Is there a gap in a qutrit chain with the moves 01 ↔ 10 and 12 ↔ 21?

Each site of an infinite chain has the states |0⟩, |1⟩, |2⟩, and H = Σhᵢ, where hᵢ acts on 2 consecutive sites as P₁ + P₂ + P₃, with orthogonal projectors on
P₁: |01⟩ − 3|10⟩
P₂: |12⟩ − |21⟩
P₃: the span of |11⟩, |20⟩, |22⟩
Bound Δ, the infimum of the positive spectrum over all finite defects and domain walls between zero-energy states.

All bounds are rounded outwards (lower ones down, upper ones up). The percentage width comes from the printed bounds.

The moves conserve the counts N(1) and N(2). Up to period 3, the repeating pattern on which no term acts is 0.

Upper bounds. H maps a finite defect in such patterns only to other shapes and positions of it, and any positive level among these is at least Δ (z is the Bloch phase per step, tried at ±1). A search of hundreds of defects for low levels gave this example:
- …000 1 000… only hops, in steps of 1. On it 10H = 10 − 3z − 3z⁻¹. At z = 1 this is 2/5.

On 3 sites, h₁+h₂ splits the strings on which it acts into connected classes:
001 010 100: [[1,−3,0], [−3,10,−3], [0,−3,9]]/10, eigenvalues 0, 7/10, 13/10
011 101 110: [[11,−3,0], [−3,10,−3], [0,−3,19]]/10, eigenvalues 7/10, 13/10, 2
012 021 102: [[6,−5,−3], [−5,5,0], [−3,0,9]]/10, characteristic polynomial x(20x² − 40x + 19), eigenvalues 0, (10 − √5)/10, (10 + √5)/10
020 (and 3 more with this spectrum): 1
111 (and 2 more with this spectrum): 2
112 121 211 (and 1 more with this spectrum): [[3,−1,0], [−1,2,−1], [0,−1,3]]/2, eigenvalues 1/2, 3/2, 2
120 201 210: [[15,0,−5], [0,11,−3], [−5,−3,14]]/10, characteristic polynomial (x − 2)(20x² − 40x + 19), eigenvalues (10 − √5)/10, (10 + √5)/10, 2

A short certificate, checked exactly, is M = 0.7{h₁,h₂} + 0.3{h₂,h₃} + {h₁,h₃} + ΣᵢΣ_P aᵢ(P) Pᵢ ≥ 0, where h = ΣP:
projector | a₁, a₂, a₃ | 1 − Σa
P₁ | 0.2, 0.3, 0.11 | 0.39
P₂ | −0.6, 0.8, 0.41 | 0.39
P₃ | 0.2, 0.2, 0.21 | 0.39
The anticommutators have total weight 1 at each distance up to 2, as in H², and farther terms commute and have products ≥ 0. So the translates of M add up to at most H² − 0.39H, and Δ ≥ 0.39.

Lower bounds. Let εₘ be the least nonzero level of m consecutive terms with open ends. Terms more than 1 apart commute, so their products are ≥ 0, and ‖h‖ ≤ 1. Squaring the block and adding its translates, as Knabe did, then gives Δ ≥ (mεₘ − 1)/(m − 1). Gosset and Mozgunov's weights j(m + 1 − j) on the terms give (ε₇ − 1/12) at m = 7. More flexibly, a semidefinite program makes Σᵢⱼhᵢhⱼ/(m − |i − j|) − γΣhᵢ/m + Y⊗1 − 1⊗Y ≥ 0 on the block, where Y acts on the excited states of m − 1 terms, within each class of strings that they connect. Over all translates Y cancels and only distant products are missing, so H² ≥ γH and Δ ≥ γ.
m | largest matrix | εₘ ≥ | in the class of | Knabe | Gosset–Mozgunov | unknowns in Y | γ | seconds
2 | 3 | 1/2 | 112 | none | none | 5 | none | 0.03
3 | 6 | 0.4356 | 0112 | 0.1534 | 0.188 | 37 | 0.399999 | 0.1
4 | 10 | 0.4137 | 00112 | 0.218 | 0.254 | – | not run | 0.06
5 | 20 | 0.4041 | 000112 | 0.255 | 0.285 | – | not run | 0.1
6 | 35 | 0.3992 | 0000112 | 0.279 | 0.302 | – | not run | 0.3
7 | 70 | 0.3965 | 00000112 | 0.295 | 0.313 | – | not run | 0.8

What mattered at m = 3. Each version of that inequality is limited by a worst block state (uncertified), whose products at distance 0, 1, … add up to about the best γ, in units of its energy. With Y = 0 it has 11, 50, 39% of its energy on successive terms, whereas Y forces equal shares.
version | % of its energy in the leading parts of h | products by distance | γ
Y = 0 | P₃: 60, P₂: 29, P₁: 11 | 1.000, −0.847, 0.003 | 0.155
no products beyond distance 1 | P₃: 67, P₂: 33 | 1.000, −1.000 | none
full | P₁: 100 | 1.000, −0.600, ≈0 | 0.399999

So 0.399999 ≤ Δ ≤ 2/5, a width of under 0.001% of the upper bound.